Cluster expansion of a lattice gas on the Shastry–Sutherland lattice: how to share the energy among clusters

The infinite Shastry–Sutherland lattice has sites (1,−2), (−2,−1), (2,1), (−1,2), repeated with periods (6,0) and (0,6), with metric R² = x² + y². Each site has an occupation n = 0 or 1, and H = Σ V nᵢnⱼ + Σ W nᵢnⱼnₖ − Σ μ nᵢ, counting each pair once, with couplings labelled by symmetry class. W acts on every image of the triangle (2,1), (−1,2), (1,4) (1 per site).

class | R² | example | pairs per site
1 | 8 | (4,−1) to (2,1) | 1/2
2 | 10 | (2,1) to (−1,2) | 2
4 | 32 | (1,−2) to (5,2) | 1/2

Bound the ground-state energy per site, E₀, for (V₁, V₂, V₄, W, μ) = (3, 2, 1, −1, 8), (3, 2, 1, −1, 3) and (3, 3, −2, −1, 9).

With spatial averages θ = ⟨n⟩, P = ⟨nᵢnⱼ⟩ and T = ⟨nᵢnⱼnₖ⟩, the energy per site is E = (1/2)V₁P₁ + 2V₂P₂ + (1/2)V₄P₄ + WT − μθ. If a cluster's energy ε averages to E over its symmetry images, then E₀ ≥ min ε. Equal shares divide each coefficient by the number of such terms in the cluster. Optimized shares, from a linear program, move weight between terms that are congruent under the lattice's symmetries. Consistent marginals also allow differences of congruent products that are not in H, which average to zero too. Every bound is checked exactly on all states. The clusters need not be nested, and a site's letter also stands for its value.

sites | cluster | terms in θ, P₁, P₂, P₄, T | states up to symmetry
4 | a (1,−2), b (4,−1), c (2,1), d (5,2) | 4, 1, 4, 1, 2 | 9
5 | a (4,−1), b (2,1), c (−1,2), d (1,4), e (−2,5) | 5, 2, 4, 1, 2 | 24
8 | a (2,−5), b (−1,−4), c (1,−2), d (−2,−1), e (8,1), f (5,2), g (7,4), k (4,5) | 8, 2, 8, 3, 4 | 88
10 | a (8,−5), b (5,−4), c (1,−2), d (7,−2), e (4,−1), f (2,1), g (−1,2), k (5,2), l (1,4), m (−2,5) | 10, 3, 12, 3, 6 | 312
12 | a (2,−5), b (−1,−4), c (−5,−2), d (1,−2), e (−2,−1), f (4,−1), g (−4,1), k (2,1), l (−1,2), m (5,2), o (1,4), p (−2,5) | 12, 4, 16, 4, 8 | 1044

The 4-site cluster can be checked by hand. The table below lists its states up to symmetry, with their sums of the terms in θ, P₁, P₂, P₄, T, and their energies.
For (3, 2, 1, −1, 8), equal shares for (θ, P₁, P₂, P₄, T) are (−2, 3/2, 1, 1/2, −1/2), which gives ε₁ ≥ −7/2. Adding (1/4)(a + d) − (1/4)(b + c), which averages to 0, gives ε₁′ ≥ −13/4.
For (3, 2, 1, −1, 3), equal shares are (−3/4, 3/2, 1, 1/2, −1/2), which gives ε₂ ≥ −1. Adding (1/12)(a + d) − (1/12)(b + c), which averages to 0, gives ε₂′ ≥ −5/6.
For (3, 3, −2, −1, 9), equal shares are (−9/4, 3/2, 3/2, −1, −1/2), which gives ε₃ ≥ −11/2. Adding (5/8)(a + d) − (5/8)(b + c), which averages to 0, gives ε₃′ ≥ −17/4.

abcd | sums of its terms | 2ε₁ | 4ε₁′ | 4ε₂ | 6ε₂′ | 4ε₃ | 8ε₃′
0000 | 0, 0, 0, 0, 0 | 0 | 0 | 0 | 0 | 0 | 0
0001 | 1, 0, 0, 0, 0 | −4 | −7 | −3 | −4 | −9 | −13
0010 | 1, 0, 0, 0, 0 | −4 | −9 | −3 | −5 | −9 | −23
0011 | 2, 0, 1, 0, 0 | −6 | −12 | −2 | −3 | −12 | −24
0110 | 2, 1, 0, 0, 0 | −5 | −12 | 0 | −1 | −12 | −34
0111 | 3, 1, 2, 0, 1 | −6 | −13 | 3 | 4 | −11 | −27
1001 | 2, 0, 0, 1, 0 | −7 | −12 | −4 | −5 | −22 | −34
1011 | 3, 0, 2, 1, 0 | −7 | −13 | 1 | 2 | −19 | −33
1111 | 4, 1, 4, 1, 2 | −6 | −12 | 8 | 12 | −14 | −28

For (3, 2, 1, −1, 8), take vacancies only where x + y ≡ 2 mod 3 (4-site cell). Its moments (θ, P₁, P₂, P₄, T) are (3/4, 1/2, 1/2, 1/2, 1/4), so E₀ ≤ −13/4. The table gives a lowest state of each cluster under equal shares, and its lower bounds. Gaps, in brackets, are relative to the ordering energy (a uniformly random configuration’s energy minus this one’s), −21/8 + 13/4 = 5/8. Consistent marginals gain nothing over optimized shares on these clusters.

sites | lowest state | equal | optimized
4 | 1001 | −7/2 (40%) | −13/4
5 | 10111 | −83/20 (144%) | −13/4
8 | 10011001 | −11/3 (67%) | −13/4
10 | 1111001111 | −127/30 (157%) | −13/4
12 | 111001100111 | −13/3 (173%) | −13/4

So E₀ = −13/4. On 4 sites equal shares pick 1001, which, averaged over the cluster's symmetries, gives ⟨b⟩ = 0 but ⟨a⟩ = 1, although these are congruent.

For (3, 2, 1, −1, 3), take particles only where y ≡ 1, 5 mod 9 (12-site cell). Its moments are (1/3, 0, 0, 1/3, 0), so E₀ ≤ −5/6. Gaps, in brackets, are relative to the ordering energy, −1/8 + 5/6 = 17/24. Consistent marginals gain nothing over optimized shares on these clusters.

sites | lowest state | equal | optimized
4 | 1001 | −1 (24%) | −5/6
5 | 10001 | −6/5 (52%) | −5/6
8 | 10011001 | −7/6 (47%) | −5/6
10 | 0011000101 | −31/30 (28%) | −5/6
12 | 010000100101 | −1 (24%) | −5/6

So E₀ = −5/6.

For (3, 3, −2, −1, 9), take particles only where x ≡ 1 mod 2 (4-site cell). Its moments are (1/2, 1/2, 0, 1/2, 0), so E₀ ≤ −17/4. Gaps, in brackets, are relative to the ordering energy, −3 + 17/4 = 5/4. Consistent marginals gain nothing over optimized shares on these clusters.

sites | lowest state | equal | optimized
4 | 1001 | −11/2 (100%) | −17/4
5 | 11001 | −113/20 (112%) | −17/4
8 | 10011001 | −31/6 (73%) | −17/4
10 | 1111001111 | −73/15 (49%) | −17/4
12 | 101011100111 | −9/2 (20%) | −17/4

So E₀ = −17/4.

The linear programs for the two largest clusters took 0.1 s on 10 sites and 0.4 s on 12 sites.